Glauber dynamics of a lattice gas on the pyrochlore lattice

Every site of the pyrochlore lattice (each site has 6 neighbours) has a particle (●) or none (○). A configuration's weight has a factor 1/2 per bond with both ends occupied and 1/3 per particle. At rate 1 each site is redrawn given the rest. Bound the generator's least nonzero decay rate Δ, for all large periodic systems whose sides are multiples of 6 cells.

All bounds and ranges are rounded outwards (lower limits down, upper ones up). The percentage width comes from the printed bounds.

Dobrushin's bound. A one-site difference between two coupled copies heals at rate 1. It spreads to a neighbour no faster than its influence, the total variation by which it changes that neighbour's law. So Δ ≥ 1 − Σ influence. Throughout, outside neighbours are treated as independent, even if shared or adjacent, which only adds cases. A site's law, as one neighbour (the partner) changes, with one row for each value of its odds:
other neighbours | odds ●:○ without the partner | P(●) if the partner is ●, ○ | influence
●●●●● | 1:96 | 1/193, 1/97 | 96/18721
●●●●○ | 1:48 | 1/97, 1/49 | 48/4753
●●●○○ | 1:24 | 1/49, 1/25 | 24/1225
●●○○○ | 1:12 | 1/25, 1/13 | 12/325
●○○○○ | 1:6 | 1/13, 1/7 | 6/91
○○○○○ | 1:3 | 1/7, 1/4 | 3/28
Here 1 − (6·3/28) gives Δ ≥ 5/14.

Pairs. Minus the generator is a sum H of projectors hₓ = 1 − (conditional average over site x), which commute unless adjacent, so H² ≥ H + Σ{h,h′} over bonds. Also {h,h′} ≥ −c(h + h′), with c the two sites' maximal correlation given the rest. The largest distinct values:
their odds without each other | joint weights | c²
1:3, 1:3 | [[1,6], [6,18]] | 18²/(7·24·7·24) = 9/784
So the largest c equals the largest influence, and this gains nothing on Dobrushin.

The coefficient of h may depend on the other sites, which h leaves alone. An exact check shows {h,h′} + ah + a′h′ ≥ 0 with these a, listed by the site's odds without its partner, for partner ●, ○:
1:96 → 0.03, 0.01; 1:48 → 0.1, 0.01; 1:24 → 0.13, 0.02; 1:12 → 0.16, 0.04; 1:6 → 0.19, 0.06; 1:3 → 0.23, 0.09
Over its bonds, a site's a add up to 6·0.03 = 0.18 amid ●●●●●●; 0.01 + 5·0.1 = 0.51 amid ●●●●●○; 2·0.01 + 4·0.13 = 0.54 amid ●●●●○○; 3·0.02 + 3·0.16 = 0.54 amid ●●●○○○; 4·0.04 + 2·0.19 = 0.54 amid ●●○○○○; 5·0.06 + 0.23 = 0.53 amid ●○○○○○; 6·0.09 = 0.54 amid ○○○○○○. The largest possible sum is 0.54, so Δ ≥ 0.46.

Clusters. A semidefinite program shares the products in H² among the bonds and the connected sets of k sites, so that each set's Σb{h,h′} + Σah is ≥ 0 for every boundary. Then Δ ≥ 1 − Σa, summed over the sets that contain a site.
k | shapes | boundary cases | Δ ≥ (each a constant) | Δ ≥ (each a depends on the neighbours) | unknowns in the latter | seconds
2 | 1 | 21 | 0.357 | 0.496 | 12 | 0.04
3 | 2 | 161 | 0.679 | 0.715 | 57 | 0.4
4 | 3 | 881 | 0.788 | 0.803 | 125 | 11
Without the positive products of non-neighbours, k = 4 gives 0.803.

Upper bound. Δ ≤ ⟨H²⟩/⟨H⟩ for any test function. Take Σεₓuₓ, with u = 1, 0 on ●, ○ and ε having phases in multiples of π/3 whose differences have mean cosine −1/3 (averaging over the pattern's symmetric images gives every such bond that mean). With dₓ = hₓuₓ, the ratio is 1 + 2Σ_bonds Re(ε*ε′)⟨dd′⟩/Σ_sites |ε|²⟨d²⟩. Each average lies between its extremes over all boundary conditions of a surrounding patch:
patch | ⟨d²⟩ | ⟨dd′⟩ | Δ ≤
10 sites (0.02 s) | 0.118 to 0.167 | 0.0089 to 0.0166 | 0.894
14 sites (0.04 s) | 0.119 to 0.158 | 0.009 to 0.0151 | 0.887
20 sites (0.5 s) | 0.12 to 0.144 | 0.0091 to 0.0134 | 0.874
Per cell, the last is 1 + (−8·0.0091)/(4·0.144). So 0.803 ≤ Δ ≤ 0.874, a width of 8.1% of the upper bound.